Sturmian bounds for BeLiH₄¹⁰⁺ as a piece of the simple cubic lattice

Nuclei 1–6, of charges 1, 3, 1, 1, 4, 1, are fixed at (0,0,1), (0,1,0), (0,1,1), (1,0,1), (1,1,1) and (2,1,1), in units of 0.6. An electron in ℝ³, at distances r₁, …, r₆ from them, has H = −½Δ − 1/r₁ − 3/r₂ − 1/r₃ − 1/r₄ − 4/r₅ − 1/r₆ in atomic units. We enclose its ground energy E.

Bounds are rounded outwards (lower ones down, upper ones up), and the ratios Mv/v up for E's lower bound and down for its upper one. Gaps and percentages of −E come from the printed bounds.

The point group is C₁, and no two sites are equivalent. The table gives the distances Rᵢⱼ, the potential of the other charges Zⱼ, and ⟨H⟩ (rounded up) in each nucleus's own 1s orbital. Distances, overlaps and matrices are shown rounded, but used unrounded.
site | to 1 | to 2 | to 3 | to 4 | to 5 | to 6 | Σ Zⱼ/Rᵢⱼ | 1s energy
1 | 0 | 0.849 | 0.6 | 0.6 | 0.849 | 1.34 | 12.3 | −8.30
2 | 0.849 | 0 | 0.6 | 1.04 | 0.849 | 1.34 | 9.27 | −13.5
3 | 0.6 | 0.6 | 0 | 0.849 | 0.6 | 1.2 | 15.3 | −8.85
4 | 0.6 | 1.04 | 0.849 | 0 | 0.6 | 0.849 | 13.6 | −8.52
5 | 0.849 | 0.849 | 0.6 | 0.6 | 0 | 0.6 | 9.71 | −17.5
6 | 1.34 | 1.34 | 1.2 | 0.849 | 0.6 | 0 | 11.7 | −7.90
Site 5 gives E ≤ −17.5, and merging all 11 units of charge gives E ≥ −60.5.

In the inner product of −½Δ + k²/2, k/rᵢ = Σₙ Pᵢₙ/n, where Pᵢₙ projects on the n² Sturmians of shell n about site i (hydrogen orbitals, all with exponent k). So H ≥ −k²/2 exactly when K = Σ ZᵢPᵢₙ/n is at most k (Birman–Schwinger). Past shell N, replacing 1/n by 1/(N+1) raises K and gives a lower bound on E, while replacing it by 0 gives an upper bound. As Σₙ Pᵢₙ = 1, either leaves a finite matrix.

For N = 1, K ≤ 5.5 + ½Σ ZᵢPᵢ₁, and that sum's nonzero eigenvalues are those of Mᵢⱼ = S(Rᵢⱼ)Zⱼ, with the overlap S(R) = (1+kR)e^(−kR). For a positive v, the top one lies between the least and greatest (Mv)ᵢ/vᵢ (Collatz–Wielandt). At k = 7.6, S(0.6) = 0.058, S(0.849) = 0.012, S(1.04) = 0.0033, S(1.2) = 0.0011 and the rest are under 0.0005. Here are M and a v:
M | 1 | 2 | 3 | 4 | 5 | 6 | v | Mv/v
1 | 1 | 0.035 | 0.058 | 0.058 | 0.047 | <0.001 | 1 | 1.247
2 | 0.012 | 3 | 0.058 | 0.003 | 0.047 | <0.001 | 1 | 3.168
3 | 0.058 | 0.175 | 1 | 0.012 | 0.233 | 0.001 | 1 | 1.711
4 | 0.058 | 0.010 | 0.012 | 1 | 0.233 | 0.012 | 1 | 1.558
5 | 0.012 | 0.035 | 0.058 | 0.058 | 4 | 0.058 | 2 | 4.111
6 | <0.001 | 0.001 | 0.001 | 0.012 | 0.233 | 1 | 1 | 1.480
So K ≤ 5.5 + 4.111/2 ≤ 7.6, and E ≥ −28.88.
For the upper bound, K ≥ Σ ZᵢPᵢ₁. At k = 4.4, S(0.6) = 0.260, S(0.849) = 0.113, S(1.04) = 0.058, S(1.2) = 0.032 and S(1.34) = 0.019. Here are M and a v:
M | 1 | 2 | 3 | 4 | 5 | 6 | v | Mv/v
1 | 1 | 0.340 | 0.260 | 0.260 | 0.453 | 0.019 | 2 | 4.879
2 | 0.113 | 3 | 0.260 | 0.058 | 0.453 | 0.019 | 4 | 4.505
3 | 0.260 | 0.779 | 1 | 0.113 | 1.039 | 0.032 | 4 | 4.615
4 | 0.260 | 0.173 | 0.113 | 1 | 1.039 | 0.113 | 3 | 5.130
5 | 0.113 | 0.340 | 0.260 | 0.260 | 4 | 0.260 | 10 | 4.418
6 | 0.019 | 0.057 | 0.032 | 0.113 | 1.039 | 1 | 3 | 4.707
So K reaches 4.418 ≥ 4.4, and E ≤ −9.68.

More shells, with k tuned, give these bounds in interval arithmetic.
N | functions | tail 11/(N+1) | lower | upper | gap/(−E) | time
1 | 6 | 11/2 | −28.2 | −9.8 | 103% | 30 ms
2 | 30 | 11/3 | −20.9 | −13.2 | 43% | 40 ms
3 | 84 | 11/4 | −18.9 | −16.0 | 16% | 50 ms
4 | 180 | 11/5 | −18.4 | −17.2 | 6.7% | 80 ms
6 | 546 | 11/7 | −18.10 | −17.73 | 2.1% | 0.4 s
8 | 1224 | 11/9 | −18.03 | −17.84 | 1.1% | 2.3 s
9 | 1710 | 11/10 | −18.01 | −17.87 | 0.78% | 4.5 s
From N = 6 to 9 the gap falls like N^−2.4. The upper bound passes site 5's −17.5 by N = 6. An uncertified Ritz calculation in 321 Gaussians gives −17.95.

A cut only misprices the weight beyond it. Here, uncertified, are the N = 9 trial state's weights ⟨Pᵢₙ⟩ in percent, the Gaussians' ⟨1/rᵢ⟩ = −∂E/∂Zᵢ, and the same derivative of the N = 2 lower bound.
site | n=1 | 2 | 3 | 4 | 5 | n>5 | ⟨1/rᵢ⟩ | at N=2
1 | 2.3 | 14.1 | 33.1 | 27.3 | 8.4 | 14.8 | 1.30 | 2.00
2 | 6.0 | 14.7 | 29.1 | 26.3 | 9.5 | 14.4 | 1.41 | 2.06
3 | 10.6 | 34.0 | 33.7 | 10.5 | 4.4 | 6.8 | 1.83 | 2.21
4 | 6.7 | 29.4 | 39.8 | 13.2 | 3.6 | 7.3 | 1.68 | 2.18
5 | 77.8 | 17.5 | 3.4 | 0.7 | 0.2 | 0.4 | 3.83 | 5.74
6 | 3.4 | 20.5 | 38.9 | 23.1 | 6.3 | 7.8 | 1.48 | 2.14
So ⟨−½Δ⟩ ≈ −17.95 + 1.30 + 3×1.41 + 1.83 + 1.68 + 4×3.83 + 1.48 ≈ 7.9. Cutting only some sites from 6 shells to 2 drops the lower bound from −18.10 to −19.23 for {2} (6.3% of −E), −18.43 for {1} (1.8%), −18.32 for {6} (1.2%), −18.27 for {4} (0.95%), −18.26 for {3} (0.90%) and −18.14 for {5} (0.22%).

Multiplying every length by t, at N = 6, with the nuclear repulsion U ≥ 59.78/t:
t | E | gap/(−E) | E + U at least
0.25 | [−37.723, −37.658] | 0.17% | 201
0.5 | [−26.77, −26.64] | 0.49% | 92.7
0.75 | [−21.27, −21.05] | 1.0% | 58.4
1 | [−18.10, −17.73] | 2.1% | 41.6
1.25 | [−16.16, −15.55] | 3.9% | 31.6
1.5 | [−14.93, −14.03] | 6.4% | 24.9
2 | [−13.6, −11.9] | 14% | 16.2
E rises with t (Lieb–Simon), so each row's lower bound holds out to the next, starting from −60.5 at t = 0. That keeps E + U above Be³⁺'s −8 for all t ≤ 2.